Is there a gap in a four-state chain with the moves 02 ↔ 20 and 13 ↔ 22?

Each site of an infinite chain has the states |0⟩, |1⟩, |2⟩, |3⟩, and H = Σhᵢ, where hᵢ acts on 2 consecutive sites as P₁ + P₂, with orthogonal projectors on
P₁: 2|02⟩ − 3|20⟩
P₂: 3|13⟩ − |22⟩
Bound Δ, the infimum of the positive spectrum over all finite defects and domain walls between zero-energy states.

All bounds are rounded outwards (lower ones down, upper ones up). The percentage width comes from the printed bounds, as does the factor after “at least”, which is rounded down.

The moves conserve the counts 2N(1) + N(2) and N(1) − N(3). Up to period 3, the repeating patterns on which no term acts are 0, 1, 3, 01, 03, 12, 23, 001, 003, 011, 031, 033, 112, 123 and 233.

Upper bounds. H maps a finite defect in such patterns only to other shapes and positions of it, and any positive level among these is at least Δ (z is the Bloch phase per step, tried at ±1). A search of hundreds of defects for low levels gave these examples:
- …111 333… and …111 22 333… form a closed class, which stays in place. On it 10H = [[9,−3], [−3,1]]. Here there is 1 zero mode, and the next level is 1.
- …111 32 111…, …111 222 111… and …111 213 111… form a closed class, which stays in place. On it 10H = [[9,−3,0], [−3,2,−3], [0,−3,9]]. Here there is 1 zero mode, and the next level is 9/10.
- …000 2 000… only hops, in steps of 1. On it 13H = 13 − 6z − 6z⁻¹. At z = 1 this is 1/13.

On 3 sites, h₁+h₂ splits the strings on which it acts into connected classes:
002 020 200: [[4,−6,0], [−6,13,−6], [0,−6,9]]/13, eigenvalues 0, 7/13, 19/13
013 022 130 202 220: [[117,−39,0,0,0], [−39,53,0,−60,0], [0,0,117,0,−39], [0,−60,0,130,−60], [0,0,−39,−60,103]]/130, characteristic polynomial x(8450x⁴ − 33800x³ + 48055x² − 28510x + 5823), eigenvalues 0, 0.447, 0.917, 1.08, 1.55
021 201 (and 7 more with this spectrum): [[4,−6], [−6,9]]/13, eigenvalues 0, 1
132 213 222: [[9,0,−3], [0,9,−3], [−3,−3,2]]/10, eigenvalues 0, 9/10, 11/10

A short certificate, checked exactly, is M = 0.3{h₁,h₂} + 0.5{h₂,h₃} + 0.2{h₃,h₄} + 0.5{h₁,h₃} + 0.5{h₂,h₄} + {h₁,h₄} + ΣᵢΣ_P aᵢ(P) Pᵢ ≥ 0, where h = ΣP:
projector | a₁, a₂, a₃, a₄ | 1 − Σa
P₁ | 0.14, 0.38, 0.35, 0.09 | 0.04
P₂ | 0.25, 0.4, 0.25, 0.06 | 0.04
The anticommutators have total weight 1 at each distance up to 3, as in H², and farther terms commute and have products ≥ 0. So the translates of M add up to at most H² − 0.04H, and Δ ≥ 0.04.

Lower bounds. Let εₘ be the least nonzero level of m consecutive terms with open ends. Terms more than 1 apart commute, so their products are ≥ 0, and ‖h‖ ≤ 1. Squaring the block and adding its translates, as Knabe did, then gives Δ ≥ (mεₘ − 1)/(m − 1), which no length below makes positive. Gosset and Mozgunov's weights j(m + 1 − j) on the terms give (35/32)(ε₅ − 1/7) at m = 5. More flexibly, a semidefinite program makes Σᵢⱼhᵢhⱼ/(m − |i − j|) − γΣhᵢ/m + Y⊗1 − 1⊗Y ≥ 0 on the block, where Y acts on the excited states of m − 1 terms, within each class of strings that they connect. Over all translates Y cancels and only distant products are missing, so H² ≥ γH and Δ ≥ γ.
m | largest matrix | εₘ ≥ | in the class of | Gosset–Mozgunov | unknowns in Y | γ | seconds
2 | 5 | 0.4467 | 013 | none | 2 | fails (≈ −0.098) | 0.03
3 | 10 | 0.2836 | 0132 | none | 24 | 0.0529 | 0.2
4 | 22 | 0.2071 | 01313 | 0.00845 | 197 | 0.0630 | 1
5 | 51 | 0.1649 | 013132 | 0.0241 | 1410 | 0.0647 | 6

What mattered at m = 5. Each version of that inequality is limited by a worst block state (uncertified), whose products at distance 0, 1, … add up to about the best γ, in units of its energy. With Y = 0 it has 9, 25, 32, 25, 9% of its energy on successive terms, whereas Y forces equal shares.
version | % of its energy in the leading parts of h | products by distance | γ
Y = 0 | P₁: 93, P₂: 7 | 1.000, −1.064, 0.028, 0.001, ≈0 | none
no products beyond distance 1 | P₁: 90, P₂: 10 | 1.0000, −0.9820 | 0.0180
full | P₁: 94, P₂: 6 | 1.0000, −0.9597, 0.0237, 0.0008, ≈0 | 0.0647

So 0.0647 ≤ Δ ≤ 1/13, a width of 16% of the upper bound. The level ε₅ exceeds Δ by a factor of at least 2.1.